Exact dimer ground states of a spin-(1, 1, ½, ½) chain with two dimers per cell

Each cell n ∈ ℤ has spins aₙ, bₙ, cₙ and dₙ of lengths 1, 1, ½ and ½ (ħ = 1), in that order. With Tₙ = aₙ + bₙ and Uₙ = cₙ + dₙ,

H = D + λV, D = Σₙ [0.5 Tₙ² + Uₙ²], V = Σₙ [dₙ·Tₙ₊₁ + 2 dₙ·Tₙ + 2 aₙ₊₁·Tₙ + aₙ₊₁·Uₙ].

Singlets on these dimers have energy 0. Bracket the range −λ₋ ≤ λ ≤ λ₊ in which no state is lower.

Bounds are rounded outwards (lower ones down, upper ones up), but values after ≈ are rounded to the nearest. Percentages come from the printed bounds.

If C is a spin, or a sum of spins, outside a dimer of total spin T, and has length at most ℓ, then −r T²/2 ≤ C·T ≤ ℓ T²/2, with r = 1 for ℓ = ½ and ℓ + 1 otherwise, the triplet being the worst case. H ≥ 0 as long as each dimer's term in D pays for its terms in λV.

For λ > 0, the terms of V, grouped by dimer, obey (dₙ₋₁ + dₙ + aₙ₊₁)·Tₙ + (dₙ + aₙ₊₁)·Tₙ ≥ −(3 + 5/2) Tₙ²/2 and aₙ₊₁·Uₙ ≥ −2 Uₙ²/2, so λ₊ ≥ 2/11. H is also the sum of the translates of

0.375 T₁² + 0.125 T₂² + U₁² + λ[d₁·T₂ + 2 d₁·T₁ + 2 a₂·T₁ + a₂·U₁],

which on a₁…b₂ first turns negative at |λ| = 0.4616 for total spin 0, 0.2594 for 1, 0.3689 for 2 and 0.7016 for 3 (and no sooner for any other), so λ₊ ≥ 0.259.

Any state with ⟨λV⟩ < 0 wins once |λ| > ⟨D⟩/|⟨V⟩|. Trial states that gained little or nothing are left out. As a product state that repeats every cell, couple b₁ with a₂ to a singlet, so that ⟨b₁·a₂⟩ = −2; couple c₁ with d₁ to a singlet, so that ⟨c₁·d₁⟩ = −3/4. Per cell this has ⟨D⟩ = 2 and ⟨V⟩ = −4, so λ₊ ≤ 1/2. The best state of a finite run, with singlets elsewhere, gives λ₊ ≤ 0.4385 on a₁…b₂ (total spin 1), 0.4236 on a₁…d₂ (1) and 0.4125 on c₁…d₃ (1). Matrix-product states of bond dimension χ give λ₊ ≤ 1.0670/2.7804 ≤ 0.3838 (χ = 4), 0.8336/2.4397 ≤ 0.3417 (χ = 8) and 0.7309/2.2407 ≤ 0.3262 (χ = 16). The shares printed above for a₁…b₂ are rounded, so its optimized bound below is higher. Sharing each term among its copies in a cluster, equally or optimally, gives these lower bounds on λ₊:

best cluster tried of each length | equal shares | optimized | short of 0.3262 by | time
a₁…b₂ | 0.2329 | 0.260 | 20% | 0.04 s
a₁…c₂ | 0.2329 | 0.260 | 20% | 0.07 s
a₁…d₂ | 0.237 | 0.261 | 20% | 0.2 s
a₁…a₃ | 0.225 | 0.300 | 8.0% | 1 s
d₁…a₄ | 0.233 | 0.300 | 8.0% | 6 s

So 0.3 ≤ λ₊ ≤ 0.3262. The lower bound comes from the row a₁…a₃, and the upper from the state with χ = 16, by separate certificates that are not printed.

For λ < 0, the terms of −V, grouped by dimer, obey −(dₙ₋₁ + dₙ + aₙ₊₁)·Tₙ − (dₙ + aₙ₊₁)·Tₙ ≥ −(2 + 3/2) Tₙ²/2 and −aₙ₊₁·Uₙ ≥ −Uₙ²/2, so λ₋ ≥ 2/7. H is also the sum of the translates of

0.45 T₁² + 0.05 T₂² + U₁² + λ[d₁·T₂ + 2 d₁·T₁ + 2 a₂·T₁ + a₂·U₁],

which on a₁…b₂ first turns negative at |λ| = 0.4162 for total spin 1, 0.4154 for 2, 0.4220 for 3 and 0.5213 for 4 (and no sooner for any other), so λ₋ ≥ 0.415.

As a product state that repeats every cell, couple b₁ + d₁ (spin 3/2) with c₁ to total spin 1, pointing up, so that ⟨b₁·c₁⟩ = −5/6, ⟨c₁·d₁⟩ = −5/12, ⟨bᶻ₁⟩ = 5/6, ⟨dᶻ₁⟩ = 5/12 and ⟨cᶻ₁⟩ = −1/4; point a₁ up. Per cell this has ⟨D⟩ = 7/2 and ⟨V⟩ = 463/72, so λ₋ ≤ 252/463 ≈ 0.5443. Finite runs give λ₋ ≤ 0.5405 on c₁…d₃ (total spin 1). Matrix-product states give λ₋ ≤ 3.4974/6.6694 ≤ 0.5244 (χ = 4), 1.5132/3.2446 ≤ 0.4664 (χ = 8), 0.8214/1.8072 ≤ 0.4546 (χ = 16) and 0.8161/1.7972 ≤ 0.4541 (χ = 32). Clusters give these lower bounds on λ₋:

best cluster tried of each length | equal shares | optimized | short of 0.4541 by | time
a₁…b₂ | 0.308 | 0.415 | 8.6% | 0.04 s
a₁…c₂ | 0.308 | 0.415 | 8.6% | 0.04 s
a₁…d₂ | 0.321 | 0.415 | 8.6% | 0.1 s
a₁…a₃ | 0.389 | 0.429 | 5.5% | 1 s
d₁…a₄ | 0.395 | 0.429 | 5.5% | 7 s

So 0.429 ≤ λ₋ ≤ 0.4541. The lower bound comes from the row a₁…a₃, and the upper from the state with χ = 32, by separate certificates that are not printed.